Barta's bound for the XY model on a polyhedron of 8 triangles and 12 quadrilaterals

For 18 spins 1/2, H = Σ (−SᵢˣSⱼˣ − SᵢʸSⱼʸ) over 36 bonds: the path 1–2–…–18, 1–6, 1–10, 2–15, 3–6, 3–16, 3–18, 4–13, 5–12, 6–8, 7–9, 7–10, 8–12, 9–12, 10–15, 11–14, 13–17, 13–18, 15–17, 16–18. Bound the lowest energy E with total Sᶻ = 0, and the step from E to the lowest energy with Sᶻ = 1.

Bounds are rounded outwards (lower ones down, upper ones up) unless marked “about”, and the stars' minima are rounded down. Errors and the step's range come from the printed bounds.

Every exchange element is −1/2, though the graph has odd loops, so E ≥ min Hψ/ψ for any ψ > 0 on the 48,620 configurations with 9 spins down. If a counts antiparallel bonds, ψ = 1 has Hψ/ψ = −0.5a. As a is at most 30 and averages 36×2×9×9/(18×17) = 324/17, −15 ≤ E ≤ −9.529.

Take ψ = tᵃ with t = 1.09. Exchanging an antiparallel bond's spins adds −½t^(the change in a) to the diagonal energy. The worst configuration at 12 of the 21 values of a:
a | configurations | down spins of the worst | Hψ/ψ
30 | 20 | {1,3,5,8,9,11,13,15,16} | −½(4 + 4t⁻³ + 13t⁻⁴ + 4t⁻⁵ + 4t⁻⁶ + t⁻⁸) ≥ −10.893
26 | 342 | {1,3,5,8,9,10,13,14,16} | −½(7 + 4t⁻¹ + 4t⁻² + 4t⁻³ + 7t⁻⁴) ≥ −11.043
25 | 588 | {1,3,5,7,10,12,13,14,16} | −½(2t + 5 + 4t⁻¹ + 10t⁻² + 2t⁻³ + 2t⁻⁴) ≥ −11.114
24 | 1272 | {2,3,5,7,9,10,13,14,16} | −½(2t² + 2t + 6 + 2t⁻¹ + 8t⁻² + 2t⁻³ + 2t⁻⁴) ≥ −11.043
22 | 4242 | {1,3,4,8,9,12,14,15,16} | −½(4t² + 4t + 9 + 4t⁻² + t⁻⁴) ≥ −11.094
20 | 6840 | {1,2,4,8,9,12,13,14,16} | −½(4t³ + 6t² + 6 + 2t⁻² + 2t⁻³) ≥ −10.769
18 | 6572 | {2,3,4,8,9,12,14,15,16} | −½(3t⁴ + 4t³ + 4t² + 7) ≥ −10.584
16 | 3444 | {2,3,4,5,7,9,10,15,16} | −½(t⁶ + 2t⁴ + 3t³ + 8t² + t + 1) ≥ −9.991
14 | 1320 | {2…8,15,16} | −½(t⁶ + t⁵ + 2t⁴ + 2t³ + 7t² + t) ≥ −9.018
12 | 228 | {1…7,10,11} | −½(t⁶ + 3t⁵ + 3t⁴ + t³ + 4t²) ≥ −8.288
10 | 126 | {1,2,3,4,6…10} | −½(4t⁵ + 5t⁴ + 1) ≥ −7.107
6 | 2 | {1,5…12} | −½(3t⁸ + 3t⁴) ≥ −5.107
The other values of a give at least −11.034, so E ≥ −11.114. Raising t worsens the row a = 22, and lowering it a = 25. Numerically, those values of a hold 16% and 4.7% of the true state's weight.

For comparison, a star of d bonds with Sᶻ = m has its lowest level at −Δ/4 − ½√((d+1)²/4 + (Δ² − 1)m²) if |m| ≤ (d − 1)/2, where Δ = 0 is the zz coupling. Its polarized states, at Δd/4, lie higher. H is half the sum of the stars of 3, 4 and 5 bonds around every site, with the minima −4/4, −½√(2.5² − 1×0.5²) and −6/4, so E ≥ ½(−6×1 − 6×1.225 − 6×1.5) = −11.175.

The eigenvector certifies −10.12841 ≤ E ≤ −10.12840. Barta's and Rayleigh's bounds, each optimized, with parameters counted after symmetry and errors relative to that upper end:
  tᵃ (1 parameter, 0.2 s): −11.097 (9.6%) and −10.027 (1.0%)
  a factor per bond (5 parameters, 0.3 s): −10.910 (7.7%) and −10.060 (0.68%)
  + pairs at distance 2 (12 parameters, 0.5 s): −10.488 (3.6%) and −10.1212 (0.071%)
  + all pairs (18 parameters, 0.7 s): −10.340 (2.1%) and −10.1256 (0.028%)
Rayleigh's best t is about 1.138, and at its unrounded value Barta's bound is about −11.5.

With 8 spins down, such functions give [−10.212, −9.9974]. So by them alone the step lies between −10.212 + 10.1256 = −0.0864 and −9.9974 + 10.34 = 0.3426, which doesn't even show its sign. That sector's eigenvector certifies [−9.99996, −9.99995], and the two eigenvectors narrow the difference to [0.12844, 0.12846].